Order of two Bloch levels at Γ in a tetragonal lattice with space group P4₁2₁2

A particle in the infinite continuum has H = −∇² + V, with

V = −0.8 C₁ + 0.3 C₂
C₁ = sin(x + y) cos z − sin(x − y) sin z
C₂ = sin(2x + y) sin z + sin(2x − y) cos z − sin(x + 2y) sin z − sin(x − 2y) cos z

The coordinates are the phases bᵢ·r of the cell's reciprocal basis, so ∇² = ∂x² + ∂y² + 0.75∂z², with energies in units of ħ²b₁²/2m. Reciprocal vectors G = (h, j, l) have integer entries, and |G|² = h² + j² + 0.75l².

At Bloch vector k = (0, 0, 0), sector A is even under (x, y, z) → (−y, −x, −z + π), and odd under (−x + π, y + π, −z + π/2). Sector B is even under (y + π, −x + π, z + 3π/2), and odd under (−y, −x, −z + π). Bound their lowest levels, E_A and E_B, and Δ = E_B − E_A.

Bounds are rounded outwards (lower ones down, upper ones up). Percentages and bounds on Δ come from the printed numbers.

Term by term V ≥ −(0.8×2 + 0.3×4) = −2.8, and subdividing the cell proves V ≥ v = −1.28.

Sector A has symmetrized waves of kinetic energy 1, 1.75, 2, …, of which 17 are needed.

function | kinetic energy t | mean square
f₁ = cos x + cos y | 1 | 1
f₂ = sin x cos z − sin x sin z + sin y cos z + sin y sin z | 1.75 | 1
f₃ = sin x sin y | 2 | 1/4
f₄ = cos x sin 2z − cos y sin 2z | 4 | 1/2
f₅ = sin 2x cos z + sin 2x sin z + sin 2y cos z − sin 2y sin z | 4.75 | 1
f₆ = cos 2x cos y + cos x cos 2y | 5 | 1/2
f₇ = cos x cos y cos 2z | 5 | 1/8
f₈ = sin(2x + y) cos z − sin(2x − y) sin z + sin(x + 2y) cos z − sin(x − 2y) sin z | 5.75 | 1
f₉ = cos 2x cos 2z + cos 2y cos 2z | 7 | 1/2
f₁₀ = sin 2x sin 2y | 8 | 1/4
f₁₁ = sin 2x sin y cos 2z + sin x sin 2y cos 2z | 8 | 1/4
f₁₂ = cos 2x cos y sin 2z − cos x cos 2y sin 2z | 8 | 1/4
f₁₃ = sin 3x sin y + sin x sin 3y | 10 | 1/2
f₁₄ = sin(3x + y) sin z + sin(3x − y) cos z − sin(x + 3y) sin z − sin(x − 3y) cos z | 10.75 | 1
f₁₅ = cos 2x cos 2y cos 2z | 11 | 1/8
f₁₆ = cos 3x cos y cos 2z + cos x cos 3y cos 2z | 13 | 1/4
f₁₇ = sin 3x sin y sin 2z − sin x sin 3y sin 2z | 13 | 1/4

C₁f₁ = (1/2) f₂ + (1/2) f₈
C₂f₁ = (1/2) f₅ + (1/2) f₁₄
Vf₁ = −0.4 f₂ + 0.15 f₅ − 0.4 f₈ + 0.15 f₁₄
C₁f₂ = (1/2) f₁ + (1/2) f₄ − (1/2) f₆ + (1/2) f₁₁ + (1/2) f₁₂
C₂f₂ = f₃ + f₇ − (1/2) f₉ + f₁₀ − (1/2) f₁₃ + f₁₅ − (1/2) f₁₆ + (1/2) f₁₇
Vf₂ = −0.4 f₁ + 0.3 f₃ − 0.4 f₄ + 0.4 f₆ + 0.3 f₇ − 0.15 f₉ + 0.3 f₁₀ − 0.4 f₁₁ − 0.4 f₁₂ − 0.15 f₁₃ + 0.3 f₁₅ − 0.15 f₁₆ + 0.15 f₁₇

So f₁ has energy θ = 1, and squared couplings (after normalization) w₂ = 0.4² = 0.16, w₅ = 0.15² = 0.0225, w₈ = 0.4² = 0.16 and w₁₄ = 0.15² = 0.0225. Orthogonal to f₁ and f₂, H ≥ t + v ≥ 2 − 1.28 = 0.72. So E = 0.666 is a lower bound if the Schur complement of H − E on f₁ and f₂ is nonnegative. Each other function lowers that by at most the product of its couplings over t + v − E, which leaves [[a, b], [b, c]], with
a = 0.334 − 0.0225/2.804 − 0.16/3.804 − 0.0225/8.804 ≥ 0.2813
c = 1.084 − 0.0225/0.054 − 0.08/2.054 − 0.09125/3.054 − 0.01125/5.054 − 0.1025/6.054 − 0.01125/8.054 − 0.01125/9.054 − 0.01125/11.054 ≥ 0.5756
b = −0.4
As a > 0 and ac ≥ b², E_A ≥ 0.666. From above, f₁ + u f₂ has energy (1 − 0.8 u + 1.75 u²)/(1 + u²), and u = 0.43 gives E_A ≤ 0.827.

Sector B starts at t = 1, 1.75, 2.75, …, of which 17 are needed.

function | t | mean square
g₁ = cos x − cos y | 1 | 1
g₂ = sin x cos z − sin x sin z − sin y cos z − sin y sin z | 1.75 | 1
g₃ = sin(x + y) sin z + sin(x − y) cos z | 2.75 | 1/2
g₄ = cos x sin 2z + cos y sin 2z | 4 | 1/2
g₅ = sin 2x cos z + sin 2x sin z − sin 2y cos z + sin 2y sin z | 4.75 | 1
g₆ = cos 2x cos y − cos x cos 2y | 5 | 1/2
g₇ = sin x sin y sin 2z | 5 | 1/8
g₈ = sin(2x + y) cos z − sin(2x − y) sin z − sin(x + 2y) cos z + sin(x − 2y) sin z | 5.75 | 1
g₉ = cos 2x cos 2z − cos 2y cos 2z | 7 | 1/2
g₁₀ = sin 2x sin y cos 2z − sin x sin 2y cos 2z | 8 | 1/4
g₁₁ = cos 2x cos y sin 2z + cos x cos 2y sin 2z | 8 | 1/4
g₁₂ = sin(2x + 2y) sin z + sin(2x − 2y) cos z | 8.75 | 1/2
g₁₃ = sin 3x sin y − sin x sin 3y | 10 | 1/2
g₁₄ = sin(3x + y) sin z + sin(3x − y) cos z + sin(x + 3y) sin z + sin(x − 3y) cos z | 10.75 | 1
g₁₅ = sin 2x sin 2y sin 2z | 11 | 1/8
g₁₆ = cos 3x cos y cos 2z − cos x cos 3y cos 2z | 13 | 1/4
g₁₇ = sin 3x sin y sin 2z + sin x sin 3y sin 2z | 13 | 1/4

C₁g₁ = −(1/2) g₂ + (1/2) g₈
C₂g₁ = g₃ − (1/2) g₅ − g₁₂ + (1/2) g₁₄
Vg₁ = 0.4 g₂ + 0.3 g₃ − 0.15 g₅ − 0.4 g₈ − 0.3 g₁₂ + 0.15 g₁₄
C₁g₂ = −(1/2) g₁ − (1/2) g₄ − (1/2) g₆ + (1/2) g₁₀ + (1/2) g₁₁
C₂g₂ = −g₇ + (1/2) g₉ − (1/2) g₁₃ − g₁₅ − (1/2) g₁₆ + (1/2) g₁₇
Vg₂ = 0.4 g₁ + 0.4 g₄ + 0.4 g₆ − 0.3 g₇ + 0.15 g₉ − 0.4 g₁₀ − 0.4 g₁₁ − 0.15 g₁₃ − 0.3 g₁₅ − 0.15 g₁₆ + 0.15 g₁₇

Here θ = 1, and w₂ = 0.4² = 0.16, w₃ = 0.3²/2 = 0.045, w₅ = 0.15² = 0.0225, w₈ = 0.4² = 0.16, w₁₂ = 0.3²/2 = 0.045 and w₁₄ = 0.15² = 0.0225. Keeping g₁ and g₂, with E = 0.711 below 2.75 − 1.28:
a = 0.289 − 0.045/0.759 − 0.0225/2.759 − 0.16/3.759 − 0.045/6.759 − 0.0225/8.759 ≥ 0.1697
c = 1.039 − 0.08/2.009 − 0.09125/3.009 − 0.01125/5.009 − 0.08/6.009 − 0.01125/8.009 − 0.01125/9.009 − 0.01125/11.009 ≥ 0.9496
b = 0.4
As a > 0 and ac ≥ b², E_B ≥ 0.711. From above, g₁ + u g₂ has energy (1 + 0.8 u + 1.75 u²)/(1 + u²), and u = −0.43 gives E_B ≤ 0.827.

So far −0.116 ≤ Δ ≤ 0.161, which leaves the order open. Now let P project on a sector's n functions of least kinetic energy, listed above or not. Ritz's upper bound ignores the rest. Schur's lower bound keeps the couplings to them, but lowers V to −1.28 among them. Aronszajn's lowers W = V + 1.28 ≥ 0 to WP(PWP)⁻¹PW, and also bounds the second level, which Temple's inequality needs.

sector | n | Ritz (upper) | Schur | Aronszajn | Temple | (upper − best lower)/splitting | time
A | 1 | 1.00 | 0.24 | 0.34 | no bound | 3641% | 4 ms
A | 3 | 0.824 | 0.760 | 0.765 | 0.468 | 325% | 4 ms
A | 7 | 0.814 | 0.765 | 0.768 | 0.601 | 254% | 4 ms
A | 16 | 0.7795 | 0.7763 | 0.7764 | 0.7508 | 17% | 5 ms
A | 36 | 0.776734 | 0.776684 | 0.776685 | 0.775952 | 0.27% | 8 ms
A | 81 | 0.77668895 | 0.77668840 | 0.77668840 | 0.77667426 | 0.0030% | 18 ms
A | 183 | 0.77668843 | 0.77668842 | 0.77668842 | 0.77668841 | 5.5×10⁻⁵% | 69 ms
B | 1 | 1.00 | 0.23 | 0.34 | −4.47 | 3641% | 3 ms
B | 3 | 0.808 | 0.741 | 0.746 | 0.541 | 342% | 4 ms
B | 7 | 0.796 | 0.748 | 0.750 | 0.588 | 254% | 4 ms
B | 16 | 0.7614 | 0.7581 | 0.7582 | 0.7338 | 18% | 5 ms
B | 38 | 0.758596 | 0.758557 | 0.758558 | 0.757978 | 0.21% | 8 ms
B | 84 | 0.75856116 | 0.75856031 | 0.75856031 | 0.75854039 | 0.0047% | 19 ms
B | 186 | 0.75856036 | 0.75856035 | 0.75856034 | 0.75856032 | 5.5×10⁻⁵% | 71 ms

Hence −0.01812808 ≤ Δ ≤ −0.01812806, and B is lower. Among all the levels at this k (uncertified), E_A is band 7 and E_B is band 4.

First-order perturbation theory gives Δ = 0, missing the splitting. Second order gives 1 − 0.16/0.75 − 0.0225/3.75 − 0.16/4.75 − 0.0225/9.75 ≈ 0.74467 for A, which is provably too low, by about 177% of |Δ|. For B it gives 1 − 0.16/0.75 − 0.045/1.75 − 0.0225/3.75 − 0.16/4.75 − 0.045/7.75 − 0.0225/9.75 ≈ 0.71315, which is provably too low, by about 250% of |Δ|.

Against E_B ≈ 0.7586, at n = 7 the Ritz value, 0.7958, is 0.0372 too high and the Schur bound, 0.7483, is 0.0103 too low. The omitted part of the state has mean kinetic energy 6.4 and mean potential −0.1 (uncertified), where the bound assumes −1.28. Giving every omitted function the least of their kinetic energies, 5.75, makes the Schur bound 0.7383, which multiplies its error by 2.0. Using the floor −2.8 instead makes the Schur bound 0.7209, which multiplies its error by 3.7.